Zero-point energy of ⁷⁴Ge¹⁹F from local energies

The ²Π state of ⁷⁴Ge¹⁹F, not rotating and with electron spin ignored, is modelled in cm⁻¹ on the whole line by

H = −3.223 d²/dx² + V, V = 35500y² − 1600y³ + 4500y⁴, y = 1 − e⁻ˣ < 1.

Here x = 1.7(r − 1.753) for a bond length r in Å, and the reduced mass 15.114 u gives the kinetic coefficient K = 3.223. V was fitted to CCSD(T)/def2-TZVPP energies from 1.57 to 2.11 Å (rms error 3 cm⁻¹ about its unrounded minimum) and made to keep a single well outside that range; the rounded numbers define H.

Enclose the lowest eigenvalue E₀, and test the spectroscopic formulas for ⁷⁴Ge¹⁹F against it. All claims are about this model, not about experiment.

Bounds, including any figure marked "at least", are rounded outwards (lower ones down, upper ones up). Slacks and percentages come from the printed numbers.

Expanding, V = 35500(x² − 1.045x³ + 0.7777x⁴ + …). Perturbation theory then gives levels Y₀₀ + ωₑ(v + ½) − ωₑxₑ(v + ½)², with ωₑ = 2√(3.223·35500) = 676.51016, ωₑxₑ = 2.84034 and Dunham's constant Y₀₀ = 0.16993.

A Morse curve D(y − η)² has levels (2v + 1)√(KD)(1 − η) − K(v + ½)². With D = 35393 and η = 9×10⁻⁵, V minus that curve is about −0.0002867 + 6.371y + 107y² − 1600y³ + 4500y⁴, which is at least −0.072 (lowest at y = −0.020). So

E₀ ≥ √(3.223·35393)·0.99991 − 3.223/4 − 0.072 ≥ 336.83.

For A = d/dx + W(y), H = K A†A + U with U = V − KW² + K(1 − y)dW/dy, so E₀ ≥ min U. A linear W repeats the Morse comparison. A term wy² in W would cancel the −1600y³ at w ≈ −2.36, and keeps U bounded below for |w| < √(4500/3.223) = 37.4. Take

W = −0.5225 + 105.02y − 2.36y²,
U ≈ 337.6 + 0.01902y − 39.85y² − 2.377y³ + 4482y⁴.

U has minima 337.510 at y = −0.067 and 337.512 at y = 0.067, so E₀ ≥ 337.51. That removes 77% of the Morse bound's slack. It is still 0.20 under the best upper bound below, 337.7131275. In an uncertified grid solution the discarded K⟨A†A⟩ accounts for 0.00035 cm⁻¹, and the rest is the mean of U above the bound.

From above, take φ = exp(−104.57x − 105.1e⁻ˣ). Integrating by parts, 210.2⟨yⁿ⁺¹⟩ = (1.06 − n)⟨yⁿ⟩ + n⟨yⁿ⁻¹⟩, so ⟨y⟩ = 0.005043, ⟨y²⟩ = 0.0047588134, ⟨y³⟩ = 2.670×10⁻⁵ and ⟨y⁴⟩ = 6.7672×10⁻⁵. The kinetic energy is 3.223·104.57/2, and

E₀ ≤ ⟨H⟩ ≈ 168.51456 + 168.93787 − 0.04272 + 0.30452, at most 337.7143.

The local energy Hφ/φ ≈ 337.832 + 20.32y − 101.3y² − 1600y³ + 4500y⁴ has variance σ² = 2.4274. Also V ≥ 35400y² − 2, which puts E₁ above 1004. Temple's inequality, E₀ ≥ ⟨H⟩ − σ²/(E₁ − ⟨H⟩), then lowers ⟨H⟩ by 2.4274/(1004 − 337.7143) ≈ 0.00364, to E₀ ≥ 337.7105.

Now multiply φ by a polynomial F(y). Any positive ψ gives Barta's bound E₀ ≥ min Hψ/ψ, which is the factorization with W = −ψ′/ψ; a linear program chooses F for it. Temple's bound uses the F of lowest energy (Ritz's). Each slack is the distance below 337.7131275, relative to the anharmonic shift |E₀ − ωₑ/2| = 0.542.

degree ≤ | Barta | slack | Temple | slack | Ritz (upper) | time
0 | 328.00 | 1790% | 337.7105 | 0.48% | 337.7143 | 200 ms
2 | 336.62 | 202% | 337.7108 | 0.43% | 337.71409 | 400 ms
4 | 337.54 | 32% | 337.7131234 | 0.00076% | 337.7131284 | 500 ms
6 | 337.7114 | 0.32% | 337.7131274 | 1.8×10⁻⁵% | 337.7131275 | 600 ms
8 | 337.71296 | 0.031% | 337.7131274 | 1.8×10⁻⁵% | 337.7131275 | 900 ms

Barta's certificate for degree ≤ 4 is F = 1 − 0.0075y + 0.033y² + 0.813y³ + 0.35y⁴. Its local energy dips to 337.543 at y = −0.068 and 337.543 at y = 0.067, while φ has an rms width of 0.069 in y. Sturm's theorem shows that neither F nor (H − 337.54)(Fφ)/φ has a root with y ≤ 1.

Barta's bound passes Temple's for φ alone at degree 6. For ⁷⁴Ge¹⁹F the best enclosure is 337.7131274 ≤ E₀ ≤ 337.7131275 cm⁻¹. Hence ωₑ/2 = 338.255 is too high by at least 0.54, ωₑ/2 − ωₑxₑ/4 = 337.545 is too low by at least 0.16 and ωₑ/2 − ωₑxₑ/4 + Y₀₀ = 337.71493 is too high by at least 0.0017.

Gaps and ratios use the printed bounds unless stated. Intermediate decimals and uncertified values are each rounded from full precision. The final lower bound is the table's at degree 6, and the worked certificates are lower rungs.